A one-dimensional cluster A₂BC with contact forces

The real line holds two bosons A of mass 1, one particle B of mass 2 and one particle C of mass 1. H = Σpᵢ²/2mᵢ + Σgᵢⱼδ(xᵢ − xⱼ) over six pairs (ħ = 1), where g(AA) = −3, g(AB) = −1, g(AC) = −2 and g(BC) = 1. Is A₂BC stable, and where is the bottom E of its spectrum?

Decimal bounds, including those on the margin of stability, are rounded outwards (lower ones down, upper ones up). Percentages come from the printed bounds.

A pair of reduced mass μ has the cusp exp(−κ|x|), with κ = −μg: κ(AA) = 3 × 1/2 = 3/2, κ(AB) = 1 × 2/3 = 2/3, κ(AC) = 2 × 1/2 = 1 and κ(BC) = −1 × 2/3 = −2/3. So A₂ is bound at −½ × 3/2 × 3 = −9/4, AB is bound at −½ × 2/3 × 1 = −1/3 and AC is bound at −½ × 1 × 2 = −1.

Hall–Post: the internal kinetic energy is the sum of the pairs' relative ones with weights (mᵢ + mⱼ)/5, and each weight divides that pair's energy. Dropping the BC repulsion leaves E ≥ −(9/4)/(2/5) − 2 × (1/3)/(3/5) − 2 × 1/(2/5) = −845/72 ≥ −11.7362.

Barta: E is at least the least Hψ/ψ of any positive ψ. The product ψ of the six cusps cancels every δ, and decays in each gap at the rate a = Σκ of the pairs spanning it. With vᵢ = −∂ᵢ ln ψ/mᵢ, the six orderings up to reflection have
ordering | a | v | Hψ/ψ = −Σ½mv² | probability
AABC | 19/6, 10/3, 4/3 | −19/6, −1/6, 1, 4/3 | −361/72 − 1/72 − 1 − 8/9 = −83/12 | 19/264
AACB | 19/6, 10/3, 2/3 | −19/6, −1/6, 8/3, 1/3 | −361/72 − 1/72 − 32/9 − 1/9 = −313/36 | 19/132
ABAC | 19/6, 5/2, 4/3 | −19/6, 1/3, 7/6, 4/3 | −361/72 − 1/9 − 49/72 − 8/9 = −241/36 | 19/198
ABCA | 19/6, 5/2, 19/6 | −19/6, 1/3, −2/3, 19/6 | −361/72 − 1/9 − 2/9 − 361/72 = −373/36 | 4/99
ACAB | 19/6, 5/2, 2/3 | −19/6, 2/3, 11/6, 1/3 | −361/72 − 2/9 − 121/72 − 1/9 = −253/36 | 19/99
BAAC | 2/3, 5/2, 4/3 | −1/3, −11/6, 7/6, 4/3 | −1/9 − 121/72 − 49/72 − 8/9 = −121/36 | 361/792
The least value, in ABCA, proves E ≥ −373/36 ≥ −10.3612. The probabilities go as 1/Πa, and averaging gives E ≤ −6761/1188 ≤ −5.6910.

The v need not be a gradient. Squaring ∂ᵢ + mᵢvᵢ proves E ≥ −max Σ½mv² whenever the separation speeds of two neighbours, before and after their exchange, add up to at least −2g: 6 for AA, 2 for AB, 4 for AC and −2 for BC. The optimum rounds to this, with v reversed and negated in mirror images.
ordering | v | Σ½mv²
AABC | −3.08, −0.08, 1.09, 0.97 | 6.40495
AACB | −2.84, 0.16, 2.14, 0.26 | 6.403
ABAC | −2.88, 0.05, 0.88, 1.92 | 6.3801
ABCA | −2.55, 0.4, −0.6, 2.36 | 6.37605
ACAB | −2.94, −0.31, 1.71, 0.76 | 6.4095
BAAC | −0.92, −1.85, 1.15, 2.52 | 6.3941
In AACB, for instance, AA has 2 × 3 = 6, AC has 1.98 + 2.02 = 4 with ACAB and CB has −1.88 − 0.12 = −2 with AABC. Hence E ≥ −6.4095.

For an upper bound, let the rate in a gap depend freely on the two groups that it separates: a = 3 for A–ABC, 1.2 for B–A₂C, 1.9 for C–A₂B, 3.2 for A₂–BC and 3 for AB–AC.
ordering | probability | v | Σ½mv² | contacts Σga
AABC | 0.1152 | −3, −0.2, 0.65, 1.9 | 6.748 | −9 − 3.2 + 1.9 = −10.3
AACB | 0.1824 | −3, −0.2, 2, 0.6 | 6.880 | −9 − 6.4 + 1.2 = −14.2
ABAC | 0.1229 | −3, 0, 1.1, 1.9 | 6.910 | −3 − 3 − 3.8 = −9.8
ABCA | 0.0778 | −3, 0, 0, 3 | 9.000 | −3 + 3 − 6 = −6
ACAB | 0.1945 | −3, 0, 1.8, 0.6 | 6.480 | −6 − 6 − 1.2 = −13.2
BAAC | 0.3072 | −0.6, −1.8, 1.1, 1.9 | 4.390 | −1.2 − 9 − 3.8 = −14
The unrounded entries give E ≤ −6.1253, and sums of 3, 8 and 24 such functions, with identical particles told apart and then symmetrized, give −6.1821, −6.2076 and −6.2150 (1.3 s).

Against E ≤ −6.2150, relative gaps are 89% for Hall–Post, 67% for Barta and 2.9% for the unrounded v, whose bound is −6.3964 (20 ms). Dropping the BC repulsion lowers that to −7.056. Uncertified, the optimum's multipliers (and the trial state) give probability 0.217 (0.270) to BAAC, 0.187 (0.199) to ACAB and 0.227 (0.194) to AACB, the trial state's three likeliest orderings, while ⟨δ⟩ is 1.81 (1.79) for AA, 1.06 (0.99) for AB, 1.41 (1.41) for AC and 0.43 (0.60) for BC.

The same bound on the fragments gives thresholds of at least −5.5468 for B + A₂C, at least −3.5539 for C + A₂B, −9/4 for A₂ + BC, −4/3 for AB + AC and at least −1.2415 for A + ABC. So A₂BC is stable, by at least 0.6682, or about 11% of |E|.